Bounding an observable with 2-RDM conditions: 6 electrons in 6 orbitals of the molecule CH₆N₂O (SMILES CNON) with its C–N2 bond stretched to 1.65 Å

The molecule CH₆N₂O (SMILES CNON, with its heavy atoms numbered from the left), with its C–N2 bond stretched from 1.45 to 1.65 Å. Bond lengths in Å: C–H7 1.09; N2–H8 1.02. We keep 6 electrons in 6 localized RHF/6-31G* orbitals, and freeze the other 28. Filled in the mean field: 1 = σ(N2–H8), 2 = σ(C–H7), 3 = σ(C–N2). Empty: 4 = σ*(C–N2), 5 = σ*(N2–H8), 6 = σ*(C–H7).

H = Σ h_pq E_pq + ½ Σ (pq|rs)(E_pq E_rs − δ_qr E_ps), where E_pq = a_p†a_q + b_p†b_q, and a and b annihilate up and down electrons. Our bounds are for this finite model, defined by these rounded integrals, with h_pq = h_qp, (pq|rs) = (qp|rs) = (rs|pq) and all others zero. Repulsion integrals under 10 were replaced by their mean field. All energies are in millihartree.
h11 = −3003, h22 = −2582, h33 = −3018, h44 = −2296, h55 = −1897, h66 = −1699, h12 = −17, h13 = −232, h14 = 87, h15 = −296, h16 = 10, h23 = −123, h24 = −105, h26 = −207, h34 = 132, h35 = −42, h36 = −39, h45 = 44, h46 = −81, h56 = −27
(11|11) = 785, (11|22) = 235, (11|33) = 463, (11|44) = 431, (11|55) = 684, (11|66) = 235, (22|22) = 698, (22|33) = 372, (22|44) = 414, (22|55) = 223, (22|66) = 636, (33|33) = 684, (33|44) = 613, (33|55) = 432, (33|66) = 375, (44|44) = 610, (44|55) = 404, (44|66) = 419, (55|55) = 661, (55|66) = 223, (66|66) = 630
(13|13) = 24, (14|14) = 21, (15|15) = 170, (23|23) = 13, (24|24) = 23, (26|26) = 155, (34|34) = 169, (35|35) = 20, (36|36) = 13, (45|45) = 18, (46|46) = 23
(11|13) = 18, (11|15) = 59, (11|16) = −10, (11|23) = 10, (11|24) = 20, (11|26) = 25, (11|34) = −133, (11|35) = 29, (11|46) = 16, (22|13) = 11, (22|14) = −18, (22|15) = 18, (22|34) = 96, (22|36) = 26, (33|13) = 36, (33|14) = −33, (33|15) = 107, (33|23) = 23, (33|24) = 32, (33|26) = 79, (33|34) = −63, (33|46) = 14, (44|13) = 22, (44|14) = −25, (44|15) = 103, (44|23) = 16, (44|24) = 21, (44|26) = 98, (44|34) = −16, (55|15) = 15, (55|24) = 18, (55|26) = 23, (55|34) = −123, (55|35) = 21, (55|46) = 13, (66|14) = −18, (66|15) = 21, (66|26) = −11, (66|34) = 97, (66|36) = 19
(13|14) = −20, (13|15) = 16, (13|34) = −14, (13|35) = 15, (13|45) = −14, (14|35) = −13, (14|45) = 16, (15|34) = −58, (15|35) = −11, (15|45) = 11, (23|24) = 16, (23|26) = 12, (23|46) = 13, (24|36) = 12, (24|46) = 19, (26|34) = 37, (35|45) = −17, (36|46) = 15

We want two-sided bounds on A = E31, the one-electron density matrix element between σ(N2–H8) and σ(C–N2), in the lowest singlet. Which conditions matter for it? The variational 2-RDM (two-electron reduced density matrix) lower bound, or bootstrap, is a semidefinite program. Its unknowns are the one- and two-body moments (expectation values), and it minimizes ⟨H⟩ under conditions that the true state meets. The moments that it finds, the minimizer, need not be those of any state. They can be taken real, and averaged over spin rotations. We start with the sum rules ⟨N⟩ = 6, ⟨E_pq N⟩ = 6⟨E_pq⟩ and ⟨S²⟩ = 0, and with ⟨O†O⟩ ≥ 0 for every O that removes two electrons (the P condition), adds two (Q) or moves one (G). To bound A, we minimize ⟨A⟩ or ⟨−A⟩ instead, with the ceiling ⟨H⟩ ≤ −10889.34, which is just above the energy of multireference CISD (up to two electrons moved from 222000 or 220200). We build several such CI states with the help of the exact eigenvector, and pick one with a small error. At each step we try further conditions, going on to larger ones, up to a limit, if none gains much. We shortlist them by their results, and from that list keep the cheapest that narrows the range at least nine tenths as much as the best. Tables also give the gain in the energy bound.

For orbital 1, say, α1 = a1†a1, β1 = b1†b1, α1′ = 1 − α1, n1 = E11, m1 = 2 − n1, S1 is its spin, and z1, s1 and d1 project on zero, single and double occupation. A configuration lists the number of electrons in each orbital. We compare with a trial state, here the lowest singlet eigenvector, at −10889.695. Its main configurations, with their weights rounded down, are 222000 96.6%, 220200 1.3%, 202002 0.77%, 022020 0.74%, 121110 0.20%, 211101 0.11%. Numbers are computed in floating point unless they are called proved. Proved bounds are rounded outwards. Unproved energies and gains can be off by 1 in their last digit, as we round them so that they add up. Working uses the printed numbers, an expectation value given without working uses the unrounded moments, and a 0 may be a small number rounded.

The trial state has ⟨A⟩ = 0.00520. Adding λA to H, made Hermitian, would change its energy by λ⟨A⟩ − ½χλ² to second order, with χ = 0.0188 per hartree. So actual states with a small extra energy g can shift ⟨A⟩ by about √(2χg). P, Q and G bound the energy by −10892.497, which is g = 3.157 below the ceiling, and that suggests a range of ±0.01090. Diagonalizing H + λA for all λ shows that actual singlet states within that g shift it by −0.01047 and +0.01225 at most.

Step 1. The range is −0.00592 to 0.01776, a width of 0.02368. We always look at the end that is further from the trial state's value. Here that is the upper end, the minimizer of ⟨−A⟩. We show a few of the moments, rounded, in units of 10⁻⁵. We mostly pick ones that differ a lot from the trial state's, or that A or a test below depends on.
moment | meaning | trial state | minimizer
n4 | electrons in σ*(C–N2) | 3195 | 4614
z2 | σ(C–H7) empty | 805 | 922
m1n5 | holes in σ(N2–H8) times electrons in σ*(N2–H8) | 3343 | 4396
m2n5 | holes in σ(C–H7) times electrons in σ*(N2–H8) | 34 | 1708
E31 | an electron from σ(N2–H8) to σ(C–N2) | 520 | 1776
E43² | a pair from σ(C–N2) to σ*(C–N2) | −23287 | −26695
E41E43 | electrons from σ(N2–H8) to σ*(C–N2) and from σ(C–N2) to σ*(C–N2) | 1958 | 6105
Against the trial state, the minimizer changes the terms of H that move no electrons by +18.21. Among the others, it saves most on moving a pair from σ(C–N2) to σ*(C–N2) (−5.76), then an electron from σ(N2–H8) to σ(C–N2) (−3.95), then a pair from σ(N2–H8) to σ*(N2–H8) (−3.41).
With K = n4 + n5 + n6 electrons excited, ⟨K(K − 1)⟩/⟨K⟩ would be 1 for double excitations alone. It is 1.04 in the trial state and 1.62 in the minimizer, whose excitations come in larger bunches.

In the first two steps we search separately for broken equations ⟨[H, E_pq]⟩ = 0, and may reserve a numbered test for one of them, even if other kinds of test promise more. To find the other numbered tests, we scan thousands of simple inequalities at the minimizer, and pick a few that it breaks, favouring short ones with a large estimated gain. For contrast, we sometimes add one that it meets.

(1) An eigenstate's energy doesn't change to first order when σ(C–N2) is rotated into σ(N2–H8), so ⟨[H, E13]⟩ = 0. We write out the commutator's largest terms, with the moments as plain numbers, and add the others last.
⟨[H, E13]⟩ = ⟨−148 E41E43 + 150 E51E53 + 156 m3 − 156 m1 − 182 E31n4 + 252 E31n5 − 145 E31 + …⟩ = −148(0.06105) + 150(0.04674) + 156(0.04483) − 156(0.02612) − 182(0.02194) + 252(0.01325) − 145(0.01776) + (−1.762) ≈ −4.097, which is impossible.

(2) Let T = S1 + S2 + S3, the spin of σ(N2–H8), σ(C–H7) and σ(C–N2), and X = s3 − s1 − s2. If just 3 is singly occupied, X = 1 and a spin is left over, so T² ≥ ¾. Otherwise X ≤ 0. So T² ≥ ¾X.
⟨T² − ¾X⟩ = ⟨(3/2) s1 + (3/2) s2 + 2 S1·S2 + 2 S1·S3 + 2 S2·S3⟩ = (3/2)(578) + (3/2)(71) + 2(21) + 2(−414) + 2(−74) = 39.5, so it holds. The trial state gives 189.

(3) W = S2·S6 − 3 S2·S4 vanishes unless σ(C–H7) has an unpaired electron. If only orbital 6 has one too, W ≥ −¾, and if only 4 has, W ≥ −¾. If both have, W is −½ in the quartet and ½ ± ½√13 in the doublets. So, rounding down, W ≥ −(11/8) s2.
⟨(11/8) s2 + S2·S6 − 3 S2·S4⟩ = (11/8)(71) + (−41) − 3(69) ≈ −150, which is impossible. The trial state gives 45.

(4) X = α1′ + α3′ − α5 takes integer values, so X(X − 1) ≥ 0.
⟨½X(X − 1)⟩ = ⟨α5 + α1′α3′ − α1′α5 − α3′α5⟩ = 1256 + 43 − 1143 − 275 = −119, which is impossible. The trial state gives 0.3.

Erdahl's T1 condition is ⟨O†O + OO†⟩ ≥ 0 for any sum O of products of three annihilators. The three-body terms cancel. T2 is like T1, but for products of a creator followed by two annihilators. Braces limit O to some orbitals. Three sets in braces give the orbitals for each of O's three factors. Doublet or quartet limits O to that spin. We can ask that a few orbitals have a positive reduced density matrix, with only the electron numbers and spins that the other orbitals can complete. Its higher moments are new unknowns, shared with any other condition on those orbitals. The Brillouin conditions are ⟨[H, E_pq]⟩ = 0, which holds in any eigenstate.
A condition's cost is its number of Lagrange multipliers: one for an equation or inequality, and r(r + 1)/2 for each spin block with r rows, which makes 2034 for P, Q and G.
To search for good orbitals for a type of condition, we estimate the gains of many choices for the end that we look at, solve with up to three of the most promising, and list the best for that end. Other candidates may just take the orbitals of a numbered test. In all we solve with 17 conditions, and list 9.
condition | cost | energy gain | least ⟨A⟩ | greatest ⟨A⟩ | width
(1) alone | 1 | 0.000 | −0.00548 | 0.01734 | 0.02282
Brillouin conditions | 15 | 0.000 | −0.00501 | 0.01696 | 0.02197
density matrix of {2,4} | 15 | 0.072 | −0.00579 | 0.01760 | 0.02339
(4) for every choice of orbitals | 20 | 0.156 | −0.00581 | 0.01697 | 0.02278
quartet T2 on {2,3,6} | 45 | 0.323 | −0.00552 | 0.01670 | 0.02222
density matrix of {2,4,6} | 105 | 0.750 | −0.00477 | 0.01592 | 0.02069
density matrix of {1,3,5} | 105 | 0.551 | −0.00454 | 0.01643 | 0.02097
T2 on {2,3}†{2,3}{4,6} | 172 | 0.934 | −0.00448 | 0.01550 | 0.01998
T1 on {2,3,4,6} | 220 | 1.152 | −0.00389 | 0.01498 | 0.01887
The Brillouin conditions close 0% of the energy gap, and 7% of the range. We keep T1 on {2,3,4,6}.

Step 2. We look at the upper end, the minimizer of ⟨−A⟩. The unit is now 10⁻⁴.
moment | meaning | trial state | minimizer
m1m2 | holes in σ(N2–H8) times holes in σ(C–H7) | 3 | 249
m2n5 | holes in σ(C–H7) times electrons in σ*(N2–H8) | 3 | 273
E31 | an electron from σ(N2–H8) to σ(C–N2) | 52 | 150
E43² | a pair from σ(C–N2) to σ*(C–N2) | −2329 | −2564
E31n6 | an electron from σ(N2–H8) to σ(C–N2), times electrons in σ*(C–H7) | 2 | 109
⟨K(K − 1)⟩/⟨K⟩ is 1.85, against 1.04 in the trial state.

(5) This tests the amplitude for moving an electron from σ(N2–H8) to σ(C–N2) with the T2 operators u = a1†a2a6, v = b1†b2a6 and w = a3†a2a6, writing (u,v) for ⟨u†v + vu†⟩.
(u,u) = ⟨α1′α2α6 + α1α2′α6′⟩ = ⟨α2′ − α1′α2′ + α1′α6 − α2′α6⟩ = 91 − 64 + 57 − 88 = −4, which is already impossible
(v,v) = ⟨β1′β2α6 + β1β2′α6′⟩ = ⟨β2′ − β1′β2′ + β1′α6 − β2′α6⟩ = 91 − 64 + 54 − 84 = −3, which is already impossible
(w,w) = ⟨α2α3′α6 + α2′α3α6′⟩ = ⟨α2′ − α2′α3′ − α2′α6 + α3′α6⟩ = 91 − 21 − 88 + 23 = 5
(u,v) = ⟨a1†b2†b1a2⟩ = −4
(u,w) = ⟨a3†a1α2′ − a3†a1α6⟩ = 23 − 29 = −6
(v,w) = ⟨a3†b2†b1a2⟩ = −4
For O = u + v + w, (O,O) = −4 + (−3) + 5 + 2(−4) + 2(−6) + 2(−4) = −30, which is impossible. The trial state gives 12.5.

(6) X = α1′ + α6 + β6 − α2′ − β2′ takes integer values, so X(X − 1) ≥ 0.
⟨½X(X − 1)⟩ = ⟨α2′ + β2′ − α1′α2′ − α1′β2′ + α1′α6 + α1′β6 + α2′β2′ − α2′α6 − β2′α6 − α2′β6 − β2′β6 + α6β6⟩ = 91 + 91 − 64 − 60 + 57 + 54 + 84 − 88 − 84 − 84 − 88 + 83 = −8, which is impossible. The trial state gives 4.5.

T2′ extends T2 by letting each of its two squares add its own single annihilators, on any of the same orbitals, to O. A triangle inequality says that the probabilities of an occupation pattern on three spin orbitals and of its opposite have a nonnegative sum.
We solve with 15 conditions, and list 9.
condition | cost | energy gain | least ⟨A⟩ | greatest ⟨A⟩ | width
(6) alone | 1 | 0.013 | −0.00389 | 0.01491 | 0.01880
(5) with any coefficients | 6 | 0.013 | −0.00387 | 0.01475 | 0.01862
Brillouin conditions | 15 | 0.001 | −0.00347 | 0.01449 | 0.01796
T2′ on {1,3} | 81 | 0.001 | −0.00386 | 0.01495 | 0.01881
density matrix of {1,3,5} | 105 | 0.430 | −0.00236 | 0.01416 | 0.01652
density matrix of {1,2,6} | 105 | 0.171 | −0.00362 | 0.01431 | 0.01793
T1 on {1,3,4,5} | 220 | 0.652 | −0.00148 | 0.01353 | 0.01501
T2 on {1,2,3,5}†{5}{1,3,4} | 378 | 0.425 | −0.00232 | 0.01435 | 0.01667
all triangle inequalities | 440 | 0.014 | −0.00389 | 0.01489 | 0.01878
We keep T1 on {1,3,4,5}.

Step 3. We look at the upper end, the minimizer of ⟨−A⟩. The unit is now 10⁻⁵.
moment | meaning | trial state | minimizer
d5 | σ*(N2–H8) doubly occupied | 809 | 1007
m2n5 | holes in σ(C–H7) times electrons in σ*(N2–H8) | 34 | 2635
m3n6 | holes in σ(C–N2) times electrons in σ*(C–H7) | 183 | 933
E31 | an electron from σ(N2–H8) to σ(C–N2) | 520 | 1353
E43² | a pair from σ(C–N2) to σ*(C–N2) | −23287 | −25133
⟨K(K − 1)⟩/⟨K⟩ is 1.83, against 1.04 in the trial state.

(7) The spin of σ*(N2–H8) can't pair fully with σ(N2–H8) and σ*(C–N2) at once. They have spin j ≤ 1, and its product with a spin ½ is at least −(j + 1)/2. So S5·(S1 + S4) ≥ −s5.
⟨s5 + S1·S5 + S4·S5⟩ = 239 + (−129) + (−121) = −11, which is impossible. The trial state gives 3.7.

(8) This tests the amplitude for moving two electrons from σ(N2–H8) and σ*(N2–H8) to σ(C–H7) and σ*(C–H7) with the T1 operators u = a1a3a5, v = a2a3a6 and w = a1a2a4.
(u,u) = ⟨α1α3α5 + α1′α3′α5′⟩ = ⟨α5 + α1′α3′ − α1′α5 − α3′α5⟩ = 1126 + 68 − 1035 − 157 = 2
(v,v) = ⟨α2α3α6 + α2′α3′α6′⟩ = ⟨α6 + α2′α3′ − α2′α6 − α3′α6⟩ = 908 + 201 − 880 − 222 = 7
(w,w) = ⟨α1α2α4 + α1′α2′α4′⟩ = ⟨α4 + α1′α2′ − α1′α4 − α2′α4⟩ = 1998 + 590 − 198 − 181 = 2209
(u,v) = ⟨a2†a6†a5a1⟩ = −19
(u,w) = ⟨a3†a5†a4a2⟩ = −30
(v,w) = ⟨−a3†a6†a4a1⟩ = −106
For O = 18u + 18v + w, (O,O) = 324(2) + 324(7) + 2209 + 648(−19) + 36(−30) + 36(−106) = −12083, which is impossible. The trial state gives 920.

We solve with 32 conditions, and list 10. From a long list like this one we also drop some at random, but never the best of all for that end.
condition | cost | energy gain | least ⟨A⟩ | greatest ⟨A⟩ | width
(8) alone | 1 | 0.056 | −0.00142 | 0.01337 | 0.01479
(7) alone | 1 | 0.023 | −0.00145 | 0.01351 | 0.01496
(8) with any coefficients | 6 | 0.062 | −0.00140 | 0.01336 | 0.01476
Brillouin conditions | 15 | 0.003 | −0.00104 | 0.01306 | 0.01410
density matrix of {2,5,6} | 105 | 0.197 | −0.00103 | 0.01286 | 0.01389
density matrix of {1,4,5} | 105 | 0.072 | −0.00122 | 0.01343 | 0.01465
density matrix of {2,3,4,6} | 860 | 0.358 | −0.00058 | 0.01211 | 0.01269
T1 on {1,2,3,4,6} | 875 | 0.314 | −0.00066 | 0.01239 | 0.01305
quartet T2 on {1,3,4,5}†{1,2,5,6}{2,3,4,5,6} | 1596 | 0.343 | −0.00058 | 0.01218 | 0.01276
all of T1 | 2695 | 0.532 | −0.00002 | 0.01134 | 0.01136
We keep all of T1.

Step 4. We look at the upper end, the minimizer of ⟨−A⟩. The unit is now 10⁻⁴.
moment | meaning | trial state | minimizer
m1m2 | holes in σ(N2–H8) times holes in σ(C–H7) | 3 | 122
m2n5 | holes in σ(C–H7) times electrons in σ*(N2–H8) | 3 | 139
n5n6 | electrons in σ*(N2–H8) times electrons in σ*(C–H7) | 3 | 137
E31 | an electron from σ(N2–H8) to σ(C–N2) | 52 | 113
E43² | a pair from σ(C–N2) to σ*(C–N2) | −2329 | −2458
⟨K(K − 1)⟩/⟨K⟩ is 1.48, against 1.04 in the trial state.

Three-positivity is ⟨O†O⟩ ≥ 0 for every O with terms of degree one and three, with the three-body moments as new unknowns.
We solve with 21 conditions, and list 10.
condition | cost | energy gain | least ⟨A⟩ | greatest ⟨A⟩ | width
Brillouin conditions | 15 | 0.000 | 0.00035 | 0.01098 | 0.01063
density matrix of {2,5,6} | 105 | 0.056 | 0.00011 | 0.01107 | 0.01096
T2 on {4,5,6}†{6}{1,2,3,6} | 276 | 0.018 | 0.00001 | 0.01130 | 0.01129
density matrix of {1,2,3,5} | 860 | 0.124 | 0.00029 | 0.01075 | 0.01046
T1 on {1,2,3,4,5} | 875 | 0.000 | −0.00002 | 0.01134 | 0.01136
T2′ on {1,2,3,6}†{2,6}{3,4,6} | 1695 | 0.078 | 0.00017 | 0.01099 | 0.01082
quartet T2 | 4095 | 0.059 | 0.00009 | 0.01103 | 0.01094
three-positivity on {1,2,3,5} | 5732 | 0.110 | 0.00024 | 0.01082 | 0.01058
T2′ on {1,2,3,4,5} | 10455 | 0.192 | 0.00052 | 0.01042 | 0.00990
T2 on {2,3,4,5,6}†{3,4,5,6}{1,2,4,5,6} | 14575 | 0.194 | 0.00051 | 0.01035 | 0.00984
We keep T2′ on {1,2,3,4,5}.

For comparison, we add whole conditions to P, Q and G in place of ours.
condition | cost | energy gap | width | width with the Brillouin conditions too
all of T1 | 2695 | 0.466 | 0.01136 | 0.01063
all of T2′ | 30201 | 0.033 | 0.00769 | 0.00720

For the conditions that we kept, the Lagrange multipliers write A and −A as constants plus terms with nonnegative expectation values (sum-of-squares certificates, too long to print). Rounding them and the trial state, checking in exact arithmetic and rounding the result outwards proves 0.00052 ≤ ⟨A⟩ ≤ 0.01042.